Free energy of a spin-1 Heisenberg cluster of seven sites

Quantum spins a, b, c, d, e, f, g of size 1 have H = ΣJ S·S′ = a·d + a·e + b·e + c·d + d·f + e·f + 2 (b·c + b·g + d·e + f·g). With ħ and Boltzmann's constant 1, bound F = −T ln Z at T = 3.

Bounds are rounded outwards (lower ones down, upper ones up), and the gaps between them come from the printed numbers.

There are 3⁷ = 2187 states. With X = S(S + 1) = 2, the means mₙ of Hⁿ over them are m₁ = 0, m₂ = ΣJ²XX′/3 = (6×2² + 4×4×2²)/3 = 88/3 and, with two triangles, ade and def, m₃ = (2/3)ΣΠ(JX) − ΣJ³XX′/6 = (2/3)(2×16) − 152/6 = −4. Exact integer traces give the next ones as 21104/9, −420, 7503152/27, −4627028/81.

Adding angular momenta, d·(a + c + f) ≥ −4, e·(a + b + f) ≥ −4, 2 b·(c + g) ≥ −6, 2 d·e ≥ −4 and 2 f·g ≥ −4, so H ≥ −22. Parallel spins give the ceiling 14.

Z/2187 is the mean over the spectrum of φ(x) = exp(−(1/3)x), whose derivatives alternate in sign. A Gauss, Radau or Lobatto rule replaces the spectrum by a few weighted nodes with the same first K moments. It fixes none, one or both of those two ends as nodes, and the others are the roots of an orthogonal polynomial. By Hermite's remainder it overestimates Z if it has a node at −22, and otherwise underestimates it.
K = 2: Radau gives (2/35) φ(−22) + (33/35) φ(4/3) ≈ 87.46 + 0.60, so F ≥ −36.505.
   Radau gives (147/169) φ(−44/21) + (22/169) φ(14) ≈ 1.749 + 0.001, so F ≤ −24.749.
K = 3: Lobatto gives 0.023281 φ(−22) + 0.88765 φ(−173/209) + 0.089067 φ(14) ≈ 35.63 + 1.17 + 0.0008, so F ≥ −33.888.
   Gauss, from the roots of 66x² + 9x − 1936, gives 0.49371 φ(−5.4846) + 0.50629 φ(5.3483) ≈ 3.0722 + 0.0851, so F ≤ −26.520.
K = 4: Radau, from the roots of 44715x² − 104082x − 1164734, gives 0.0064525 φ(−22) + 0.59366 φ(−4.071) + 0.39989 φ(6.399) ≈ 9.875 + 2.306 + 0.047, so F ≥ −30.583.
   Radau, from the roots of 16689x² + 72390x − 342638, gives 0.32547 φ(−7.192) + 0.63726 φ(2.855) + 0.037268 φ(14) ≈ 3.578 + 0.246 + 0.0004, so F ≤ −27.095.
K = 5: Lobatto, from the roots of x² + 2.145x − 22.35, gives 0.002608 φ(−22) + 0.4130 φ(−5.920) + 0.5554 φ(3.775) + 0.02900 φ(14) ≈ 3.991 + 2.971 + 0.158 + 0.0003, so F ≥ −28.960.
   Gauss, from the roots of x³ − 0.011518x² − 79.941x + 4.3378, gives 0.18494 φ(−8.9622) + 0.6331 φ(0.05426) + 0.1820 φ(8.919) ≈ 3.668 + 0.622 + 0.009, so F ≤ −27.446.
K = 6: Radau, from the roots of x³ − 3.10748x² − 72.7346x + 84.9812, gives 0.0009718 φ(−22) + 0.25651 φ(−7.7277) + 0.6069 φ(1.134) + 0.1356 φ(9.702) ≈ 1.487 + 3.371 + 0.416 + 0.005, so F ≥ −28.063.
   Radau, from the roots of x³ + 6.30296x² − 52.5514x − 125.303, gives 0.1113598 φ(−10.23996) + 0.53798 φ(−2.0454) + 0.3328 φ(5.982) + 0.01782 φ(14) ≈ 3.3815 + 1.0638 + 0.0453 + 0.0002, so F ≤ −27.576.

Twenty traces took 4 s. Gaps are relative to −T ln 2187 − F, which is 4.58 at the last row's midpoint, and some odd K are skipped.
K | F ≥ | F ≤ | gap
6 | −28.063 | −27.576 | 11%
7 | −27.766 | −27.626 | 3.1%
8 | −27.680 | −27.643 | 0.81%
9 | −27.6561 | −27.6480 | 0.18%
10 | −27.6511 | −27.6493 | 0.039%
12 | −27.649662 | −27.649600 | 0.0014%
14 | −27.6496118 | −27.6496101 | 3.7×10⁻⁵%
For the lower bound at K = 6, the bond-by-bond floor −28 gives −28.633, and the floor −14.99 from a certified diagonalization gives −27.749.

The susceptibility has χT = tr M²e^(−H/T)/Z, with M = ΣSᶻ. The same rules bound that trace, on the spectrum weighted by M², and it is divided by the opposite bound on Z. The mean of M² over all states is ΣX/3 = 14/3, that of M²H is (2/9)ΣJXX′ = 112/9, and higher powers of H give 4648/27, 29944/27, 1317416/81, 34859224/243. With K = 12:
T | F ≥ | F ≤ | χT ≥ | χT ≤
12 | −93.505 | −93.504 | 3.747 | 3.748
6 | −48.556 | −48.555 | 3.042 | 3.043
3 | −27.650 | −27.649 | 2.114 | 2.116
3/2 | −19.26 | −19.21 | 1.24 | 1.35
3/4 | −18.57 | −16.30 | 0.03 | 37.71